Is there a gap in a chain of 3 species with biased exchange?

Each site of an infinite chain has the states |0⟩, |1⟩, |2⟩, and H = Σhᵢ, where hᵢ acts on 2 consecutive sites as P₁ + P₂ + P₃ + P₄, with orthogonal projectors on
P₁: 3|01⟩ − |10⟩
P₂: |02⟩ − 2|20⟩
P₃: 3|12⟩ − |21⟩
P₄: the span of |11⟩, |22⟩
Bound Δ, the infimum of the positive spectrum over all finite defects and domain walls between zero-energy states.

All bounds are rounded outwards (lower ones down, upper ones up). The percentage width comes from the printed bounds, as does the percentage after “at least”, which is rounded down.

The moves conserve the counts N(1) and N(2). Up to period 3, the repeating pattern on which no term acts is 0.

Upper bounds. H maps a finite defect in such patterns only to other shapes and positions of it, and any positive level among these is at least Δ (z is the Bloch phase per step, tried at ±1). A search of hundreds of defects for low levels gave these examples:
- …000 1 000… only hops, in steps of 1. On it 10H = 10 − 3z − 3z⁻¹. At z = 1 this is 2/5.
- …000 2 000… only hops, in steps of 1. On it 5H = 5 − 2z − 2z⁻¹. At z = 1 this is 1/5.
- …000 12 000… reaches more than 1000 shapes. Keeping 3, 10, 40, 200, 1000 of them, always adding the narrowest neighbour (widths up to 3, 6, 21, 101, 501), and minimizing ⟨H²⟩/⟨H⟩, which ignores zero modes, gives Δ ≤ 0.388, 0.0653, 0.0611, 0.0611, 0.0611, the last at z = 1.

On 3 sites, h₁+h₂ splits the strings on which it acts into connected classes:
001 010 100: [[9,−3,0], [−3,10,−3], [0,−3,1]]/10, eigenvalues 0, 7/10, 13/10
002 020 200: [[1,−2,0], [−2,5,−2], [0,−2,4]]/5, eigenvalues 0, 3/5, 7/5
011 101 110 (and 2 more with this spectrum): [[19,−3,0], [−3,10,−3], [0,−3,11]]/10, eigenvalues 7/10, 13/10, 2
012 021 102 120 201 210: [[18,−3,−3,0,0,0], [−3,3,0,0,−4,0], [−3,0,3,−4,0,0], [0,0,−4,17,0,−3], [0,−4,0,0,17,−3], [0,0,0,−3,−3,2]]/10, characteristic polynomial x(x − 2)(20x² − 40x + 7)², eigenvalues 0, (10 − √65)/10 (×2), (10 + √65)/10 (×2), 2
022 202 220: [[6,−2,0], [−2,5,−2], [0,−2,9]]/5, eigenvalues 3/5, 7/5, 2
111 (and 1 more with this spectrum): 2

Lower bounds. Let εₘ be the least nonzero level of m consecutive terms with open ends. Terms more than 1 apart commute, so their products are ≥ 0, and ‖h‖ ≤ 1. Squaring the block and adding its translates, as Knabe did, then gives Δ ≥ (mεₘ − 1)/(m − 1), which no length below makes positive. More flexibly, a semidefinite program makes Σᵢⱼhᵢhⱼ/(m − |i − j|) − γΣhᵢ/m + Y⊗1 − 1⊗Y ≥ 0 on the block, where Y acts on the excited states of m − 1 terms, within each class of strings that they connect. Over all translates Y cancels and only distant products are missing, so H² ≥ γH and Δ ≥ γ.
m | largest matrix | εₘ ≥ | in the class of | unknowns in Y | γ | seconds
2 | 6 | 0.1937 | 012 | 5 | fails (≈ −0.61) | 0.02
3 | 12 | 0.0749 | 0012 | 47 | fails (≈ −0.088) | 0.04
4 | 30 | 0.0481 | 00012 | 339 | 0.0167 | 0.2
5 | 90 | 0.0413 | 000012 | 2417 | 0.0473 | 4
6 | 210 | 0.0395 | 0000012 | – | not run | 0.2

What mattered at m = 4. Each version of that inequality is limited by a worst block state (uncertified), whose products at distance 0, 1, … add up to about the best γ, in units of its energy. With Y = 0 it has 29, 47, 20, 4% of its energy on successive terms, whereas Y forces equal shares.
version | % of its energy in the leading parts of h | products by distance | γ
Y = 0 | P₂: 56, P₃: 37, P₁: 7 | 1.000, −1.285, 0.038, 0.002 | none
no products beyond distance 1 | P₃: 41, P₂: 32, P₁: 27 | 1.000, −1.189 | none
full | P₁: 38, P₃: 37, P₂: 25 | 1.0000, −1.0986, 0.1020, 0.0133 | 0.0167

So 0.0473 ≤ Δ ≤ 0.0611, a width of 23% of the upper bound. The level ε₆ ≤ 0.0396, with 23, 41, 23, 9, 3, 1% of its energy on successive terms, lies at least 16% below Δ: the ends put it inside the bulk gap.